Heat-bath dynamics of the paths of a 3-state Markov chain

A doubly infinite sequence of the letters a, b, c is a stationary Markov chain, whose transition matrix is [[4,1,1], [3,0,3], [2,1,3]]/6. At rate 1 each site is redrawn given all the others. Bound the generator's gap Δ in equilibrium.

All bounds are rounded outwards (lower ones down, upper ones up). The percentage width comes from the printed bounds, as does the percentage after “at least”, which is rounded down.

Minus the generator is H = Σhᵢ, with projectors hᵢ = 1 − (conditional average over site i). In each context, with a dot for that site, the odds of a:b:c are
16:3:2 in a·a
4:0:1 in a·b
4:3:3 in a·c
2:0:1 in b·a
1:0:1 in b·b
1:0:3 in b·c
8:3:6 in c·a
2:0:3 in c·b
2:3:9 in c·c
The moves connect all fillings of 2 or more sites, so only constants are invariant.

Path coupling gives Δ ≥ κ if a one-site difference between two copies always heals faster, by κ, than it spreads. The same update rule extends to forbidden configurations, so the copies may pass through those. The difference heals at rate 1, and spreads at the total variation by which it shifts a neighbour's law. When the site beyond is a, b, c, that is:
difference | left | right | worst total
a/b | 1/7, 1/6, 21/85 | 5/21, 3/10, 9/20 | 237/340
a/c | 38/105, 5/12, 39/119 | 104/357, 2/5, 12/35 | 49/60
b/c | 2/5, 1/4, 9/35 | 10/51, 1/10, 3/14 | 43/70
So κ = 1 − 49/60 = 11/60.

H² is H plus anticommutators, and only nearby ones can be negative. They obey {hᵢ,hⱼ} ≥ −c(hᵢ + hⱼ), with c the largest canonical correlation below 1 between the two sites, given the rest. The leading cases, one for each nonzero value:
context | joint weights | c²
a··a | [[64,12,8], [12,0,6], [8,3,6]] | 374850x² − 42775x + 768 = 0, x = 0.0918
a··b | [[16,0,4], [3,0,3], [2,0,3]] | 0.129
a··c | [[16,12,12], [3,0,9], [2,3,9]] | 49000x² − 8565x + 144 = 0, x = 0.156
b··a | [[16,3,2], [0,0,0], [8,3,6]] | 0.113
b··b | [[4,0,1], [0,0,0], [2,0,3]] | 10²/(5·5·6·4) = 1/6
b··c | [[4,3,3], [0,0,0], [2,3,9]] | 9/70
c··a | [[32,6,4], [12,0,6], [24,9,18]] | 141610x² − 16601x + 384 = 0, x = 0.0855
c··b | [[8,0,2], [3,0,3], [6,0,9]] | 0.127
c··c | [[8,6,6], [3,0,9], [6,9,27]] | 166600x² − 24687x + 648 = 0, x = 0.114
So c ≤ 0.409: H² ≥ (1 − 2c)H gives Δ ≥ 0.182.

The transfer matrix on a, b, c is [[4,1,1], [3,0,3], [2,1,3]]/6. From (6x + 1)(3x − 1)(x − 1) = 0 its top eigenvalue is 1, with left vector (15, 4, 9) and right (1, 1, 1). So P(aa) = 5/14, P(ab) = 5/56, P(ac) = 5/56, P(ba) = 1/14, P(bc) = 1/14, P(ca) = 3/28, P(cb) = 3/56, P(cc) = 9/56.

Upper bounds. A test function Σₓe^(ikx)uₓ gives Δ ≤ f/S, its Dirichlet form over its variance, per site. Below, [w] is 1 where the string w occurs and 0 elsewhere. For u = [a] − [c] at k = 0, f sums probability × rate × |change|² over one direction of each move that contributes: a(b→a)a 5/112 × 16/21 × 1; a(b→a)c 5/112 × 2/5 × 1; a(c→a)a 5/168 × 16/21 × 4; a(c→a)b 5/336 × 4/5 × 4; a(c→a)c 5/112 × 2/5 × 4; a(c→b)a 5/168 × 1/7 × 1; a(c→b)c 5/112 × 3/10 × 1; b(c→a)a 1/42 × 2/3 × 4; b(c→a)b 1/84 × 1/2 × 4; b(c→a)c 1/28 × 1/4 × 4; c(b→a)a 3/112 × 8/17 × 1; c(b→a)c 3/112 × 1/7 × 1; c(c→a)a 3/56 × 8/17 × 4; c(c→a)b 3/112 × 2/5 × 4; c(c→a)c 9/112 × 1/7 × 4; c(c→b)a 3/56 × 3/17 × 1; c(c→b)c 9/112 × 3/14 × 1. S is the Fourier sum of the covariances at all distances. The best few distinct bounds from each length of string, with k the best multiple of π/2 or π/3 for each u:
u | mean | covariance at distance 0, 1, … | k | S | f | Δ ≤
[a] | 15/28 | 195/784, 55/784, 5/196 | 0 | 1275/2744 | 0.199 | 0.429
[c] | 9/28 | 171/784, 45/784, 17/784 | 0 | 1089/2744 | 0.175 | 0.441
[a] − [b] | 11/28 | 411/784, 33/784, 85/2352 | 0 | 1941/2744 | 0.448 | 0.634
[a] − [c] | 3/14 | 159/196, 27/98, 107/1176 | 0 | 561/343 | 0.635 | 0.389
[aa] | 5/14 | 45/196, 65/588, 55/1764 | 0 | 375/686 | 0.328 | 0.601
[cc] | 9/56 | 423/3136, 171/3136, 45/3136 | 0 | 99/343 | 0.2004 | 0.695
[aaa] | 5/21 | 80/441, 5/49, 65/1323 | 0 | 1625/3087 | 0.4014 | 0.763
[ccc] | 9/112 | 927/12544, 423/12544, 171/12544 | 0 | 0.1798 | 0.1719 | 0.957
Optimizing u on 2, 3, 4, 5, 6 sites (5, 14, 38, 104, 284 parameters, 0.4 s) gives Δ ≤ 0.3882, 0.38704, 0.38699, 0.38698, 0.38698 at k = 0.

Lower bounds. Let εₘ be the least nonzero level of m consecutive terms with the worst fixed boundary. Terms more than 1 apart commute, so their products are ≥ 0, and ‖h‖ ≤ 1. Squaring the block and adding its translates, as Knabe did, then gives Δ ≥ (mεₘ − 1)/(m − 1). Gosset and Mozgunov's weights j(m + 1 − j) on the terms give (35/32)(ε₅ − 1/7) at m = 5. A semidefinite program also finds a γ for which H² − γH splits into positive m-term pieces and positive distant products, so Δ ≥ γ.
m | largest matrix | εₘ ≥ | that boundary | Knabe | Gosset–Mozgunov | unknowns in the program | γ | seconds
2 | 8 | 0.5917 | b…b | 0.1834 | 0.1834 | 17 | 0.367 | 0.04
3 | 22 | 0.5103 | b…b | 0.265 | 0.292 | 178 | 0.3845 | 0.1
4 | 60 | 0.4678 | b…b | 0.2904 | 0.318 | 1470 | 0.38657 | 1
5 | 164 | 0.4455 | b…b | 0.306 | 0.331 | – | not run | 0.05

So 0.38657 ≤ Δ ≤ 0.38698, a width of 0.11% of the upper bound. The level ε₅ exceeds Δ by at least 15%.